Casimir inequalities for the spin-(½, 1) Heisenberg ladder with unequal diagonals

Each cell n ∈ ℤ has spins aₙ and bₙ of lengths ½ and 1 (ħ = 1), and

H = Σₙ [2 (aₙ·aₙ₊₁ + bₙ·bₙ₊₁) + 3 aₙ·bₙ + 4 aₙ·bₙ₊₁ + bₙ·aₙ₊₁].

Bound the ground-state energy per cell, e, in exact rationals by adding angular momenta.

Bounds and percentage ranges are rounded outwards (lower ends down, upper ends up), but a fraction's decimal after ≈ is rounded to the nearest. The gap and percentages come from the printed bounds.

Averaged over n, let x = ⟨aₙ·aₙ₊₁⟩, y = ⟨bₙ·bₙ₊₁⟩, z = ⟨aₙ·bₙ⟩, u = ⟨aₙ·bₙ₊₁⟩ and v = ⟨bₙ·aₙ₊₁⟩, so that e = 2x + 2y + 3z + 4u + v. A block here is two groups of spins, with one coupling inside each and one between them. The pairs in a group of total length A add up to [A(A + 1) − Σs(s + 1)]/2, and groups of lengths A ≥ B have a scalar product in [−B(A + 1), AB]. A block's lowest level is a linear inequality on the means, and a linear program combines these.

Single bonds give x ≥ −3/4, y ≥ −2, z ≥ −1, u ≥ −1 and v ≥ −1, so e ≥ −3/2 − 4 − 3 − 4 − 1 = −27/2 = −13.5.

Blocks of three spins:
- With a₁ + a₂ of length 0 or 1, b₂·(a₁ + a₂) + 2 a₁·a₂ is at least 0 − 3/2 = −3/2 or −2 + 1/2 = −3/2, so 2x + z + u ≥ −3/2 (the last optimum had −7/2).
- (a₁ + b₁ + b₂)² ≥ 3/4 (spin ½ or more) puts its three pairs' sum at or above (3/4 − 3/4 − 2×2)/2, so y + z + u ≥ −2 (was −4).
- a₂·(b₁ + b₃) ≥ −½×(2 + 1), so u + v ≥ −3/2 (was −2).
Then e = (2x + z + u) + 2(y + z + u) + (u + v) ≥ −3/2 − 4 − 3/2 = −7. An optimal point is x = −1/4, y = −1, z = −1/4, u = −3/4, v = −3/4.

Blocks of up to four spins:
- With a₂ + b₂ of length ½ or 3/2, 3 (a₁ + b₃)·(a₂ + b₂) + 5 a₂·b₂ is at least −15/4 − 5 = −35/4 or −45/4 + 5/2 = −35/4, so 3x + 3y + 5z + 6u ≥ −35/4 (was −19/2).
- With a₂ + b₂ of length ½ or 3/2, 3 a₁·(a₂ + b₂) + a₂·b₂ is at least −9/4 − 1 = −13/4 or −15/4 + 1/2 = −13/4, so 3x + z + 3u ≥ −13/4.
- With a₂ + b₂ of length ½ or 3/2, (b₁ + b₃)·(a₂ + b₂) + 2 a₂·b₂ is at least −3/2 − 2 = −7/2 or −9/2 + 1 = −7/2, so 2y + 2z + u + v ≥ −7/2 (was −4).
Then e = (1/3)(3x + 3y + 5z + 6u) + (1/3)(3x + z + 3u) + (1/2)(2y + 2z + u + v) + (1/2)(u + v) ≥ −35/12 − 13/12 − 7/4 − 3/4 = −13/2 = −6.5. An optimal point is x = −1/4, y = −9/7, z = 2/7, u = −13/14, v = −4/7.

Blocks of up to five spins:
- With b₁ + a₂ + b₂ of length ½, 3/2 or 5/2, 3 a₁·(b₁ + a₂ + b₂) + b₁·a₂ + b₁·b₂ + a₂·b₂ is at least −9/4 − 2 = −17/4, −15/4 − 1/2 = −17/4 or −21/4 + 2 = −13/4, so 3x + y + 4z + 3u + v ≥ −17/4.
- With a₂ + b₂ of length ½ or 3/2, 3 (a₂ + b₂)·(a₁ + b₁ + b₃) + 7 a₂·b₂ is at least −21/4 − 7 = −49/4 or −63/4 + 7/2 = −49/4, so 3x + 6y + 7z + 6u + 3v ≥ −49/4 (was −55/4).
Then e = (1/21)(3x + 3y + 5z + 6u) + (1/7)(3x + y + 4z + 3u + v) + (2/7)(3x + 6y + 7z + 6u + 3v) + (4/21)(3x + z + 3u) + u ≥ −5/12 − 17/28 − 7/2 − 13/21 − 1 = −43/7 ≈ −6.1429. An optimal point is x = −3/28, y = −13/14, z = 1/14, u = −1, v = −2/7. Such blocks of six gain nothing in x, y, z, u and v alone.

Bring in the uncoupled p = ⟨aₙ·bₙ₊₂⟩, which must cancel in the end:
- With a₁ + a₂ + b₂ of length 0, 1 or 2, (b₁ + b₃)·(a₁ + a₂ + b₂) + 3 (a₁·a₂ + a₁·b₂ + a₂·b₂) is at least 0 − 21/4 = −21/4, −3 − 9/4 = −21/4 or −6 + 15/4 = −9/4, so 3x + 2y + 4z + 4u + v + p ≥ −21/4.
- With a₂ + b₃ of length ½ or 3/2, −3 a₁·(a₂ + b₃) + a₂·b₃ is at least −3/4 − 1 = −7/4 or −9/4 + 1/2 = −7/4, so −3x + u − 3p ≥ −7/4.
Then e = (1/4)(3x + 6y + 7z + 6u + 3v) + (1/4)(3x + 2y + 4z + 4u + v + p) + (1/4)(3x + z + 3u) + (1/12)(−3x + u − 3p) + (2/3)u ≥ −49/16 − 21/16 − 13/16 − 7/48 − 2/3 = −6. An optimal point is x = −1/4, y = −5/4, z = 1/2, u = −1, v = −1/2, p = 1/2.

All two-group blocks of up to six among seven consecutive spins (ordered a₁, b₁, a₂, …), with 12 unknowns, stay at −6. The uncoupled p was picked with hindsight, by trying subsets of the means in this program's certificate.

From above, take products of blocks in which two groups at full length are coupled to their least total spin. The projection theorem gives the moments, and a bond between blocks has their product. Periods of 1, 2, 3 and 4 cells were searched.
- Single spins, repeated every two cells: point a₁, b₁ up and a₂, b₂ down. Then x = −1/4, y = −1, z = 1/2, u = −1/2 and v = −1/2, so e ≤ −7/2 = −3.5.
- Pairs, repeated every two cells: couple b₂ with a₁ to total spin ½, pointing up, so that ⟨a₁·b₂⟩ = −1, ⟨bᶻ₂⟩ = 2/3 and ⟨aᶻ₁⟩ = −1/6; likewise b₃ with a₂, pointing down. Then x = −1/36, y = −4/9, z = 1/9, u = −1 and v = −1/9, so e ≤ −85/18 ≈ −4.7222.
- Up to four spins: nothing lower was found.

Numerically, weighted clusters of 10 spins certify e ≥ −5.465 (2 s for the best cluster tried), and a matrix-product state of bond dimension 32 certifies e ≤ −5.360 (1 s). The gap between the rational bounds −6 and −85/18 is 1.278, about 24% of |e| ≈ 5.360. By the numerical bounds, the rational lower bound's own error is 41 to 51% of that gap.

The matrix-product state has x = −0.171, y = −1.032, z = 0.363, u = −0.942, v = −0.276 and p = 0.365 (uncertified). Its excess over −6 is the sum of each inequality's slack times its multiplier:

inequality | slack | multiplier | product
3x + 6y + 7z + 6u + 3v ≥ −49/4 | 1.606 | 1/4 | 0.402
3x + 2y + 4z + 4u + v + p ≥ −21/4 | 0.446 | 1/4 | 0.112
3x + z + 3u ≥ −13/4 | 0.274 | 1/4 | 0.069
−3x + u − 3p ≥ −7/4 | 0.226 | 1/12 | 0.019
u ≥ −1 | 0.058 | 2/3 | 0.039

These products, from the rounded means, add up to 0.641.

With coupling J on the v bonds, e = 2x + 2y + 3z + 4u + Jv. Keep to coupled pairs. Other blocks then matter too, and give 2y + u ≥ −7/2, 3x + 3y + 4z + 3u + 3v ≥ −7, y + 4z + 4u ≥ −5, y + 4z + 4v ≥ −5, 3x + y + 4z + u + 3v ≥ −17/4, 3x + 6y + 7z + 3u + 6v ≥ −49/4 and 3x + z + 3v ≥ −13/4.

J | optimal x, y, z, u, v | e ≥
0 to 1/2 | −3/16, −5/4, 5/16, −1, −1/8 | −95/16 − (1/8)J
1/2 to 13/12 | −3/28, −13/14, 1/14, −1, −2/7 | −41/7 − (2/7)J
13/12 to 10/3 | −1/8, −7/8, 1/8, −1, −1/2 | −45/8 − (1/2)J
10/3 to 43/12 | 2/9, −2/3, −7/24, −19/24, −17/24 | −355/72 − (17/24)J
43/12 to 53/12 | 1/4, −5/8, −11/32, −3/4, −3/4 | −153/32 − (3/4)J
53/12 to 14/3 | 2/9, −2/3, −7/24, −17/24, −19/24 | −331/72 − (19/24)J
14/3 to 16 | −1/8, −7/8, 1/8, −1/2, −1 | −29/8 − J